Bazley's bounds for two electrons on a sphere around a magnetic monopole

Two electrons on a sphere that is pierced evenly by four flux quanta have H = ½(π₁² + π₂²) + V, with V = 10/r along the chord r, for unit radius. For a radius of 10 bohr the energy is E/100 hartree. The π are kinetic momenta, every Landau level is kept, and there is no Zeeman term. E is the lowest level with total angular momentum 0, whose states are spatially symmetric.

Bounds are rounded outwards (lower ones down, upper ones up). Gaps come from the printed numbers.

Write the state as f(r) times the free state in the lowest Landau level. On f, H = 2 + K + V, and means ⟨…⟩ have the weight r⁹ on [0, 2]. Here Krᵏ = ¼k(k + 10) rᵏ − k(k + 8) rᵏ⁻², so Kr² = −20 + 6r² and Kr⁴ = −48r² + 14r⁴. ⟨Krᵏ⟩ = 0 and ⟨r⟩ = 20/11 give ⟨r⁻¹⟩ = 5/9, ⟨r²⟩ = 10/3, ⟨r³⟩ = 80/13, ⟨r⁴⟩ = 80/7, ⟨r⁵⟩ = 64/3, ⟨r⁶⟩ = 40, ⟨r⁷⟩ = 1280/17, ⟨r⁸⟩ = 1280/9 and ⟨r⁹⟩ = 5120/19.

K has eigenfunctions f₀ = 1, f₁ = 1 − (3/10)r² and f₂ = 1 − (7/10)r² + (7/60)r⁴, at 0, 6 and 14, and ⟨f₁²⟩ = ⟨1 − (3/5)r² + (9/100)r⁴⟩ = 1 − 2 + 36/35 = 1/35 and ⟨f₂²⟩ = ⟨1 − (7/5)r² + (217/300)r⁴ − (49/300)r⁶ + (49/3600)r⁸⟩ = 1 − 14/3 + 124/15 − 98/15 + 784/405 = 1/405. If P projects on the first n, Schwarz's inequality gives Bazley's V ≥ P(PV⁻¹P)⁻¹P. K plus this smaller operator is an n × n matrix with all other levels untouched, so its levels are lower bounds. V⁻¹ = r/10 needs
⟨f₀|r|f₀⟩ = ⟨r⟩ = 20/11
⟨f₀|r|f₁⟩ = ⟨r − (3/10)r³⟩ = 20/11 − 24/13 = −4/143
⟨f₁|r|f₁⟩ = ⟨r − (3/5)r³ + (9/100)r⁵⟩ = 20/11 − 48/13 + 48/25 = 164/3575
⟨f₀|r|f₂⟩ = ⟨r − (7/10)r³ + (7/60)r⁵⟩ = 20/11 − 56/13 + 112/45 = −4/6435
⟨f₁|r|f₂⟩ = ⟨r − r³ + (49/150)r⁵ − (7/200)r⁷⟩ = 20/11 − 80/13 + 1568/225 − 224/85 = −1132/546975
⟨f₂|r|f₂⟩ = ⟨r − (7/5)r³ + (217/300)r⁵ − (49/300)r⁷ + (49/3600)r⁹⟩ = 20/11 − 112/13 + 3472/225 − 3136/255 + 3136/855 = 12836/3464175.
Normalized, V⁻¹ ≈ [[0.1818, −0.01655, −0.001251], [−0.01655, 0.1606, −0.02464], [−0.001251, −0.02464, 0.1501]], which is inverted before rounding.
n = 1 gives the level 10/(20/11) ≈ 5.500 < 6, so E − 2 ≥ 5.500.
For n = 2, inverting and adding K gives [[5.552, 0.572], [0.572, 12.287]], with lowest eigenvalue 8.9195 − √(3.3675² + 0.572²) ≈ 5.504 < 14, so E − 2 ≥ 5.503.
For n = 3, inverting and adding K gives [[5.5551, 0.5946, 0.1439], [0.5946, 12.4529, 1.0645], [0.1439, 1.0645, 20.8397]], with lowest eigenvalue 5.504 < 24, so E − 2 ≥ 5.504.

From above, ⟨1/r − (3/10)r⟩ = 5/9 − 6/11 = 1/99 and ⟨1/r − (3/5)r + (9/100)r³⟩ = 5/9 − 12/11 + 36/65 = 119/6435 give the Ritz matrix [[5.5556, 0.5976], [0.5976, 12.4724]], with lowest eigenvalue 9.014 − √(3.4584² + 0.5976²) ≈ 5.504. Here are the bounds on E − 2, with gaps relative to V's shift of this level, about 5.50.
n | lower | upper | gap
1 | 5.500 | 5.556 | 1.0%
2 | 5.50380 | 5.50431 | 0.0093%
4 | 5.5040696 | 5.5040780 | 0.00015%
8 | 5.504075936 | 5.504076008 | 1.3×10⁻⁶%
16 | 5.50407599836 | 5.50407599871 | 6.4×10⁻⁹%
Even functions miss the cusp f′(0)/f(0) = 10/9. Altogether 7.50407599836 ≤ E ≤ 7.50407599871.